Choosing operators to bound an ionization energy: one C–Se σ bond and one Se–H σ bond of methaneselenol

Methaneselenol (CH₄Se, SMILES C[SeH]). Bond lengths in Å: C–Se 1.96; Se–H6 1.45. We keep 4 electrons in 4 delocalized RHF/def2-SVP orbitals, named by their main parts, and freeze the other 40. Filled in the mean field: 1 = σ(Se–H6) + σ(C–Se), 2 = σ(Se–H6) − σ(C–Se). Empty: 3 = σ*(C–Se) + σ*(Se–H6), 4 = σ*(C–Se) − σ*(Se–H6).

Let a_p and b_p remove an up and a down electron from orbital p, and E_pq = a_p†a_q + b_p†b_q. Then H = Σ h_pq E_pq + ½ Σ (pq|rs) (E_pq E_rs − δ_qr E_ps) is defined by these rounded integrals, with h_pq = h_qp and (pq|rs) = (qp|rs) = (rs|pq). Any others are set to zero. That can drop small repulsion integrals. With that and the rounding, this H is only a model of the active space. Energies are in millihartree.
h11 = −1968, h22 = −1727, h33 = −1146, h44 = −1187, h12 = −14, h13 = 52, h14 = 76, h23 = 3, h24 = −25, h34 = −12
(11|11) = 493, (11|22) = 436, (11|33) = 379, (11|44) = 442, (22|22) = 432, (22|33) = 394, (22|44) = 400, (33|33) = 422, (33|44) = 340, (44|44) = 461
(12|12) = 129, (13|13) = 44, (14|14) = 80, (23|23) = 82, (24|24) = 63, (34|34) = 48
(11|12) = 20, (11|13) = −24, (11|14) = −21, (11|23) = −16, (11|24) = 23, (11|34) = 4, (22|12) = −6, (22|23) = −12, (22|24) = 4, (22|34) = 5, (33|12) = −61, (33|13) = 28, (33|14) = −14, (33|23) = −20, (33|24) = −37, (33|34) = 36, (44|12) = 70, (44|13) = −40, (44|14) = 11, (44|24) = 54, (44|34) = −35
(12|13) = −40, (12|14) = 26, (12|23) = 27, (12|24) = 56, (12|34) = −64, (13|14) = 8, (13|23) = −36, (13|24) = −35, (13|34) = 28, (14|23) = −43, (14|24) = 40, (14|34) = −18, (23|24) = −2, (23|34) = −31, (24|34) = −33

Let E₁ be the lowest energy of this finite-basis H for 4 electrons with total spin 0 (sector 1), and E₂ that for 3 electrons with total spin 1/2 (sector 2), in the same orbitals. To bound E₂ − E₁ we need both energies from both sides. ⟨H⟩ is linear in the moments γ_pq = ⟨E_pq⟩ and Γ(pq|rs) = ⟨E_pq E_rs⟩ − δ_qr γ_ps, the spin-free one- and two-electron reduced density matrices (RDMs). As H is real, we can take the state to be real, with γ_pq = γ_qp and Γ(pq|rs) = Γ(rs|pq) = Γ(qp|sr). Minimizing ⟨H⟩ over all values of the moments that meet a chosen set of necessary conditions is a semidefinite program, and gives a lower bound (the variational 2-RDM method, or bootstrap).

Our operators are the excitations E_pq, the triplet excitations M_pq = √6 b_p†a_q, the singlet pairs S_pq = b_q a_p + b_p a_q, the triplet pairs T_pq = √6 a_q a_p, the hole pairs S† and T†, and c_p = √2 a_p and c†. The square roots only clear fractions. Averaging a state over all directions of its spin leaves γ and Γ unchanged, so we always do so, for trial states too. Then γ and Γ determine the averages of our operators' products. Normal ordering gives
⟨S_pq†S_rs⟩ = Γ(pr|qs) + Γ(ps|qr)
⟨T_pq†T_rs⟩ = Γ(pr|qs) − Γ(ps|qr)

The N-representability conditions that we impose are:
- Sum rules, two for the number of electrons and one for the total spin: in sector 1, Σ γ_pp = 4, Σ_r Γ(pq|rr) = 3γ_pq and Σ_r Γ(pr|rq) = 0, and in sector 2, Σ γ_pp = 3, Σ_r Γ(pq|rr) = 2γ_pq and Σ Γ(pq|qp) = 0.
- Box bounds: 0 ≤ γ_pp ≤ 2, 0 ≤ Γ(pp|qq) ≤ 4, and any other γ is within ±1 and Γ within ±2.
- ⟨A†A⟩ ≥ 0 for each single operator A above.
- The square O†O has ⟨O†O⟩ ≥ 0 for every real combination O of the operators in a chosen basis, so that their moment matrix ⟨A†B⟩ is positive semidefinite. It has a block for each type of operator, and the constant 1 counts as type E. Complete blocks give the P (S, T), Q (S†, T†) and G (E, M) conditions.

This H is small enough to diagonalize, so we do that first. To make a trial state for each sector, we take the main kets of its exact lowest state, and optimize and round their amplitudes. Each trial state, which we don't normalize, gives an upper bound. In its kets, pq creates the singlet pair a_p†b_q† + a_q†b_p†, pp creates a_p†b_p†, and a lone p creates a_p†.
ψ₁ = 500|11 22⟩ − 39|11 33⟩ − 27|22 44⟩ − 26|11 44⟩ − 17|12 34⟩ − 16|12 33⟩ + 16|12 44⟩ − 15|22 33⟩ + 5|33 44⟩ − 3|22 34⟩
Its energy is U₁ ≈ −5004.470, and its correlation energy, counted from its first ket, is 25. The orbitals hold 1.98, 1.97, 0.02 and 0.02 electrons, each rounded separately.

ψ₂ = 200|11 2⟩ + 14|24 1⟩ − 11|44 2⟩ − 7|11 3⟩ − 7|22 3⟩ + 7|23 1⟩ − 6|33 1⟩ + 6|44 1⟩ + 5|22 4⟩ − 5|33 2⟩ − 5|34 1⟩ + 2|14 3⟩ − |34 2⟩
Its energy is U₂ ≈ −4449.259, and its correlation energy, counted from its first ket, is 22. The orbitals hold 1.97, 1.00, 0.01 and 0.02 electrons. We also solve each sector with complete blocks beforehand, and use those bounds and the exact energies to decide when to stop.

Each sector's gap is its U minus its lower bound, a gain is a rise of that bound, and the window on E₂ − E₁ is the sum of the two gaps. We use one basis for both sectors. We start with these operators in the basis:
Complete blocks: E, M, S†, T†
The bounds are then −5005.571 and −4460.75.

At each step we look for single operators or groups of up to three that would rule out either sector's minimizer, and shortlist them by cheap estimates that use the trial states. We try each candidate by solving both sectors again, and keep the one that narrows the window most per operator. Those that we show or work through are picked afterwards: the winner, the best for each sector alone, and a sample that favours the better ones. We give each with the lowest eigenvalue that its block would have at each sector's minimizer. It can gain only where that is negative. Choices are made before rounding, and ties or very near ties are broken arbitrarily. Gains, losses and computed bounds follow from the rounded gaps, so a very small gain or loss shows as zero. Moments, matrix entries, weights and other diagnostics are each rounded from unrounded values, so they can disagree in the last digits, or show as zero when small. Numbers are computed in floating point unless they are called proved. Proved bounds are rounded outwards, and their differences come from the printed numbers. By the minimizer we mean the optimal moments, taken near their analytic centre if they aren't unique.

The dual solution is a certificate: it writes ⟨H⟩ as the bound plus nonnegative terms, such as weighted squares. A term's slack is its value in ψ, so the slacks add up to the gap and show where the bound, or ψ, falls short. In a tight certificate, an operator's square can therefore have a large weight only if the operator nearly annihilates ψ. A certificate's split into squares isn't unique, so squares that we quote in different places can come from different splits.

Step 1. The gaps are 1.101 and 11.49. We try 11 candidates, and show 6.
The minimizer in sector 2 has Γ(23|23) = −0.09 (0.00 in ψ₂; coefficient 82 in ⟨H⟩, counting every term with this moment), Γ(22|22) = 0.07, Γ(24|24) = −0.05, Γ(33|33) = 0.01, Γ(34|34) = 0.00 and Γ(44|44) = 0.02. For O = S33 + 0.9 S22 + 0.5 S44,
⟨O†O⟩ = 2Γ(33|33) + 1.62Γ(22|22) + 0.5Γ(44|44) + 3.6Γ(23|23) + 2Γ(34|34) + 1.8Γ(24|24) = 0.02 + 0.11 + 0.01 − 0.32 + 0.00 − 0.09 = −0.27, against 0.018 in ψ₂.
add | eigenvalue in sector 1 | in sector 2 | gain in sector 1 | in sector 2
S22, S33, S44 | −0.019 | −0.15 | 0.127 | 1.88
S22, S44 | 0.015 | −0.038 | 0.000 | 0.20
T13, T14, T23 | 0.0002 | −0.027 | 0.000 | 2.06
T13, T23 | 0.0057 | −0.011 | 0.000 | 0.34
T14, T23, T24 | 0 | −0.027 | 0.000 | 2.31
T14, T24 | 0.0083 | −0.020 | 0.000 | 1.43
We keep T14, T23 and T24. Since T14 takes an electron from the nearly empty orbital 4, it nearly annihilates ψ₂, and its square averages to only 0.019 there. The new certificate in sector 2 has T14 in the square of T14 + 0.65 T24 − 0.46 T23, with weight 74, and its cross terms with T14 supply 97 of the coefficient 140 of Γ(12|44) in ⟨H⟩.

Step 2. The gaps are 1.101 and 9.18. We try 8 candidates.
The minimizer in sector 2 has Γ(12|34) = 0.015 (0.005 in ψ₂; coefficient −128 in ⟨H⟩) and Γ(12|33) = 0.011 (0.004 in ψ₂; coefficient −122 in ⟨H⟩). For A = T23, B = T13 and C = T24,
⟨A†A⟩ = Γ(22|33) − Γ(23|32) = 0.007
⟨A†B⟩ = Γ(12|33) − Γ(13|32) = 0.015, ⟨B†B⟩ = Γ(11|33) − Γ(13|31) = 0.019
⟨A†C⟩ = Γ(22|34) − Γ(23|42) = −0.011, ⟨B†C⟩ = Γ(12|34) − Γ(14|32) = 0.020, ⟨C†C⟩ = Γ(22|44) − Γ(24|42) = 0.017
So O = A − 0.9B + 0.9C has ⟨O†O⟩ = −0.043, against 0.0055 in ψ₂.
add | eigenvalue 1 | eigenvalue 2 | gain 1 | gain 2
S11, S33, S44 | −0.0047 | −0.025 | 0.027 | 0.28
S22, S33 | 0.0023 | −0.13 | 0.000 | 1.51
S22, S33, S44 | −0.019 | −0.16 | 0.127 | 1.85
S22, S44 | 0.015 | −0.061 | 0.000 | 0.28
S33, S34 | 0.0066 | −0.012 | 0.000 | 0.16
T12 | 0 | −0.00038 | 0.000 | 0.02
T13 | 0 | −0.018 | 0.000 | 1.08
T34 | 0 | −0.00061 | 0.000 | 0.03
We keep T13. Since T13 takes an electron from the nearly empty orbital 3, it nearly annihilates ψ₂, and its square averages to only 0.013 there. The new certificate in sector 2 has T13 in the square of T23 − 0.82 T13 + 0.62 T24 − 0.17 T14, with weight 47, and its cross terms with T13 supply −77 of the coefficient −122 of Γ(12|33) in ⟨H⟩.

Step 3. The gaps are 1.101 and 8.10. We try 7 candidates.
Sector 2. Slack in each block or other part of the certificate, leaving out any that rounds to zero: E 4.5, M 2.1, S† 1.0, T 0.5.
Sector 2. Terms with most slack, taking at most one from each block: the square of E23 − 0.55 E13 + 0.43 E12 − 0.38 E14 + … with weight 196 has 2.2; the square of M14 − 0.9 M23 + 0.54 M13 + 0.44 M11 + … with weight 32 has 1.3; the square of S11† + 0.94 S22† − 0.46 S14† + 0.26 S12† + … with weight 21 has 0.9.
Sector 2. The off-diagonal moments that lower the minimizer's energy most, relative to ψ₂, are Γ(23|23) = −0.08 (0.00 in ψ₂; coefficient 82 in ⟨H⟩), Γ(14|14) = −0.15 (−0.11 in ψ₂; coefficient 80 in ⟨H⟩), Γ(24|24) = −0.04 (0.00 in ψ₂; coefficient 63 in ⟨H⟩) and Γ(13|13) = −0.10 (−0.05 in ψ₂; coefficient 44 in ⟨H⟩).
The minimizer in sector 2 has Γ(23|23) = −0.08 (0.00 in ψ₂; coefficient 82 in ⟨H⟩), Γ(22|22) = 0.01 and Γ(33|33) = 0. For O = S33 + 0.9 S22,
⟨O†O⟩ = 2Γ(33|33) + 1.62Γ(22|22) + 3.6Γ(23|23) = 0.00 + 0.02 − 0.29 = −0.27, against 0.012 in ψ₂.
add | eigenvalue 1 | eigenvalue 2 | gain 1 | gain 2
S11, S33 | 0.025 | −0.010 | 0.000 | 0.17
S11, S33, S44 | −0.0047 | −0.031 | 0.027 | 0.34
S22, S33 | 0.0023 | −0.15 | 0.000 | 1.55
S22, S33, S44 | −0.019 | −0.17 | 0.127 | 1.81
S22, S44 | 0.015 | −0.056 | 0.000 | 0.22
T12 | 0 | −0.0014 | 0.000 | 0.08
T34 | 0 | −0.00010 | 0.000 | 0.00
We keep S22 and S33. The new certificate in sector 2 has S22 in the square of S33 + 0.57 S22, with weight 16, and its cross terms with S22 supply 37 of the coefficient 82 of Γ(23|23) in ⟨H⟩.

Step 4. The gaps are 1.101 and 6.55. We try 11 candidates, and show 8.
Sector 1. Slack by part: E 0.67, M 0.29, S† 0.14.
Sector 1. Terms with most slack: the square of E33 + 0.86 E14 + 0.8 E23 − 1.6 + … with weight 15 has 0.41; the square of M12 − 0.95 M24 + 0.8 M13 + 0.79 M21 + … with weight 23 has 0.18.
The minimizer in sector 1 has Γ(34|34) = −0.0048 (0.007 in ψ₁; coefficient 48 in ⟨H⟩), Γ(14|14) = −0.134 (−0.107 in ψ₁; coefficient 80 in ⟨H⟩), Γ(11|11) = 1.98, Γ(13|13) = −0.073, Γ(33|33) = 0.015 and Γ(44|44) = 0.0131. For O = S44 + 0.6 S33 + 0.1 S11,
⟨O†O⟩ = 2Γ(44|44) + 0.72Γ(33|33) + 0.02Γ(11|11) + 2.4Γ(34|34) + 0.4Γ(14|14) + 0.24Γ(13|13) = 0.0262 + 0.0108 + 0.0396 − 0.0115 − 0.0536 − 0.0175 = −0.0060, against 0.043 in ψ₁.
add | eigenvalue 1 | eigenvalue 2 | gain 1 | gain 2
S11 | −0.0029 | −0.0066 | 0.031 | 0.14
S11, S44 | −0.040 | −0.069 | 0.395 | 0.55
S12 | −0.0042 | −0.011 | 0.058 | 0.21
S13 | 0.0023 | −0.0034 | 0.000 | 0.04
S23 | 0.0023 | −0.0055 | 0.000 | 0.15
S44 | −0.019 | −0.053 | 0.127 | 0.26
T12 | 0 | −0.0020 | 0.000 | 0.12
T34 | 0 | −0.00038 | 0.000 | 0.02
We keep S11 and S44. To see why S44 and S11 go together, note that S44|44 2⟩ = S11|11 2⟩. These kets have amplitudes −11 and 200 in ψ₂, so they cancel in S44 + 0.055 S11. Its square averages to 0.0035 in ψ₂, against 0.015 for S44 alone. The new certificate in sector 2 has S11 in the square of S33 + 0.55 S22 + 0.54 S44 + 0.07 S11, with weight 16.

Step 5. The gaps are 0.706 and 6.00. We try 15 candidates, and show 9.
Sector 1. Terms with most slack: the square of E12 − 0.68 E43 − 0.5 E33 − 0.45 E24 + … with weight 143 has 0.30; the square of M33 + 0.99 M24 − 0.58 M13 − 0.55 M12 + … with weight 31 has 0.15.
The minimizer in sector 2 has Γ(13|23) = 0.057 (0.029 in ψ₂; coefficient −72 in ⟨H⟩) and Γ(13|24) = 0.043 (0.015 in ψ₂; coefficient −70 in ⟨H⟩). For A = S34, B = S33, C = S24 and D = S12,
⟨A†A⟩ = Γ(33|44) + Γ(34|43) = 0.005
⟨A†B⟩ = 2Γ(33|34) = 0.003, ⟨B†B⟩ = 2Γ(33|33) = 0.011
⟨A†C⟩ = Γ(23|44) + Γ(24|43) = −0.009, ⟨B†C⟩ = 2Γ(23|43) = −0.004, ⟨C†C⟩ = Γ(22|44) + Γ(24|42) = 0.025
⟨A†D⟩ = Γ(13|24) + Γ(14|23) = 0.113, ⟨B†D⟩ = 2Γ(13|23) = 0.115, ⟨C†D⟩ = Γ(12|24) + Γ(14|22) = −0.154, ⟨D†D⟩ = Γ(11|22) + Γ(12|21) = 0.98
So O = A + 0.9B − 0.8C − 0.3D has ⟨O†O⟩ = −0.060, against 0.0071 in ψ₂.
add | eigenvalue 1 | eigenvalue 2 | gain 1 | gain 2
S12, S24, S34 | −0.0011 | −0.033 | 0.018 | 2.00
S12, S34 | −0.000038 | −0.027 | 0.000 | 1.16
S13 | −0.00024 | −0.0079 | 0.003 | 0.19
S14 | −0.0022 | −0.0045 | 0.029 | 0.09
S14, S23 | −0.0045 | −0.0062 | 0.053 | 0.21
S14, S24 | −0.0035 | −0.0048 | 0.042 | 0.10
S23 | −0.0017 | −0.0060 | 0.021 | 0.12
S24 | −0.00012 | −0.0021 | 0.002 | 0.00
S34 | 0 | −0.0086 | 0.000 | 0.03
We keep S12, S24 and S34. The new certificate in sector 2 has S12 in the square of S34 − 0.68 S24 − 0.61 S44 − 0.25 S12 + …, with weight 78, and its cross terms with S12 supply −39 of the coefficient −86 of Γ(14|23) in ⟨H⟩.

Step 6. The gaps are 0.688 and 4.00. We try 8 candidates, and show 6.
Sector 2. Terms with most slack: the square of E23 − 0.93 E13 + 0.77 E12 + 0.72 E24 + … with weight 115 has 0.8; the square of S22† + 0.91 S11† − 0.49 S14† − 0.28 S13† + … with weight 24 has 0.5.
The minimizer in sector 2 has Γ(14|14) = −0.138 (−0.108 in ψ₂; coefficient 80 in ⟨H⟩), Γ(24|34) = 0.0031 (0.0002 in ψ₂; coefficient −66 in ⟨H⟩), Γ(11|11) = 1.95, Γ(12|13) = 0.029, Γ(22|33) = 0.004, Γ(23|32) = −0.002 and Γ(44|44) = 0.0120. For O = S23 − 0.9 S44 − 0.1 S11,
⟨O†O⟩ = [Γ(22|33) + Γ(23|32)] + 1.62Γ(44|44) + 0.02Γ(11|11) − 3.6Γ(24|34) − 0.4Γ(12|13) + 0.36Γ(14|14) = 0.0020 + 0.0194 + 0.0390 − 0.0112 − 0.0116 − 0.0497 = −0.0121, against 0.0055 in ψ₂.
add | eigenvalue 1 | eigenvalue 2 | gain 1 | gain 2
S13 | −0.0021 | −0.0038 | 0.040 | 0.08
S14 | −0.0024 | −0.012 | 0.030 | 0.59
S14, S23 | −0.0040 | −0.013 | 0.057 | 1.63
S23 | −0.0013 | −0.012 | 0.024 | 1.30
T12 | 0 | −0.0023 | 0.000 | 0.16
T34 | 0 | −0.00013 | 0.000 | 0.01
We keep S23. Note that S23|23 1⟩ = −2 S12|11 2⟩. These kets have amplitudes 7 and 200 in ψ₂, so they cancel in S23 + 0.07 S12. Its square averages to 0.0017 in ψ₂, against 0.0066 for S23 alone. The new certificate in sector 2 has S23 in the square of S23 − 0.54 S34 − 0.39 S33 + 0.11 S12 − 0.06 S11 + …, with weight 148, and its cross terms with S23 supply −33 of the coefficient −80 of Γ(12|13) in ⟨H⟩.

Step 7. The gaps are 0.664 and 2.702. We try 4 candidates.
The minimizer in sector 2 has Γ(11|44) = 0.005 (0.013 in ψ₂) and Γ(14|14) = −0.140 (−0.108 in ψ₂; coefficient 80 in ⟨H⟩). For A = S14, B = S33, C = S44 and D = S11,
⟨A†A⟩ = Γ(11|44) + Γ(14|41) = 0.0020
⟨A†B⟩ = 2Γ(13|43) = 0.0008, ⟨B†B⟩ = 2Γ(33|33) = 0.009
⟨A†C⟩ = 2Γ(14|44) = 0.0053, ⟨B†C⟩ = 2Γ(34|34) = 0.005, ⟨C†C⟩ = 2Γ(44|44) = 0.026
⟨A†D⟩ = 2Γ(11|14) = −0.126, ⟨B†D⟩ = 2Γ(13|13) = −0.128, ⟨C†D⟩ = 2Γ(14|14) = −0.280, ⟨D†D⟩ = 2Γ(11|11) = 3.91
So O = A + 0.6B + 0.5C + 0.1D has ⟨O†O⟩ = −0.0085, against 0.0043 in ψ₂.
add | eigenvalue 1 | eigenvalue 2 | gain 1 | gain 2
S13 | −0.0017 | −0.0052 | 0.030 | 0.175
S14 | −0.0024 | −0.0072 | 0.033 | 0.328
T12 | 0 | −0.0022 | 0.000 | 0.106
T34 | 0 | −0.0015 | 0.000 | 0.027
We keep S14. Note that S14|24 1⟩ = −0.5 S11|11 2⟩. These kets have amplitudes 14 and 200 in ψ₂, so they cancel in S14 + 0.035 S11. Its square averages to 0.0027 in ψ₂, against 0.0077 for S14 alone. The new certificate in sector 2 has S14 in the square of S14 + 0.44 S24 − 0.35 S23 + 0.06 S11 + …, with weight 95, and its cross terms with S14 supply −68 of the coefficient −70 of Γ(13|42) in ⟨H⟩.

With 13 operators added, the gaps are 0.631 and 2.374. We stop here, because little is left to gain in this way. Complete blocks would leave 0.630 and 1.780. This is what each of the earlier choices is now worth:
operators | loss in sector 1 if removed | in sector 2
T14, T23, T24 | 0.000 | 0.378
T13 | 0.000 | 0.050
S22, S33 | 0.285 | 4.94
S11, S44 | 0.182 | 3.18
S12, S24, S34 | 0.022 | 3.42
S23 | 0.027 | 1.04

The sum-of-squares certificate for the conditions that we chose, rounded to rational numbers and verified in exact arithmetic, proves E₁ ≥ −5005.101. These are some of its main squares:
weight | operator | slack
201 | E14 + 0.5 E24 − 0.49 E23 + 0.14 E13 + … | 0.02
200 | E12 − 0.64 E43 − 0.54 E33 + 0.39 E44 + … | 0.25
57 | M14 − 0.54 M23 + 0.52 M24 + 0.27 M33 + … | 0.05
31 | M13 − 0.82 M33 − 0.79 M24 − 0.77 M23 + … | 0.14

The sum-of-squares certificate for the conditions that we chose, rounded to rational numbers and verified in exact arithmetic, proves E₂ ≥ −4451.633. These are some of its main squares:
weight | operator | slack
154 | S34 − 0.52 S23 − 0.49 S24 + 0.38 S33 + … | 0.07
148 | E12 + 0.34 E24 − 0.32 E43 + 0.3 E44 + … | 0.41
92 | S23 − 0.79 S44 − 0.53 S14 − 0.48 S24 + … | 0.06
46 | M14 + 0.34 M24 − 0.29 M33 + 0.18 M23 + … | 0.17

With the trial states, we have proved −5005.101 ≤ E₁ ≤ −5004.469 and −4451.633 ≤ E₂ ≤ −4449.259, and so 552.836 ≤ E₂ − E₁ ≤ 555.842. In particular, sector 1 is the lower. This holds for this rounded H, and is not a bound for the real molecule. Our earlier diagonalization gave E₂ − E₁ ≈ 554.993.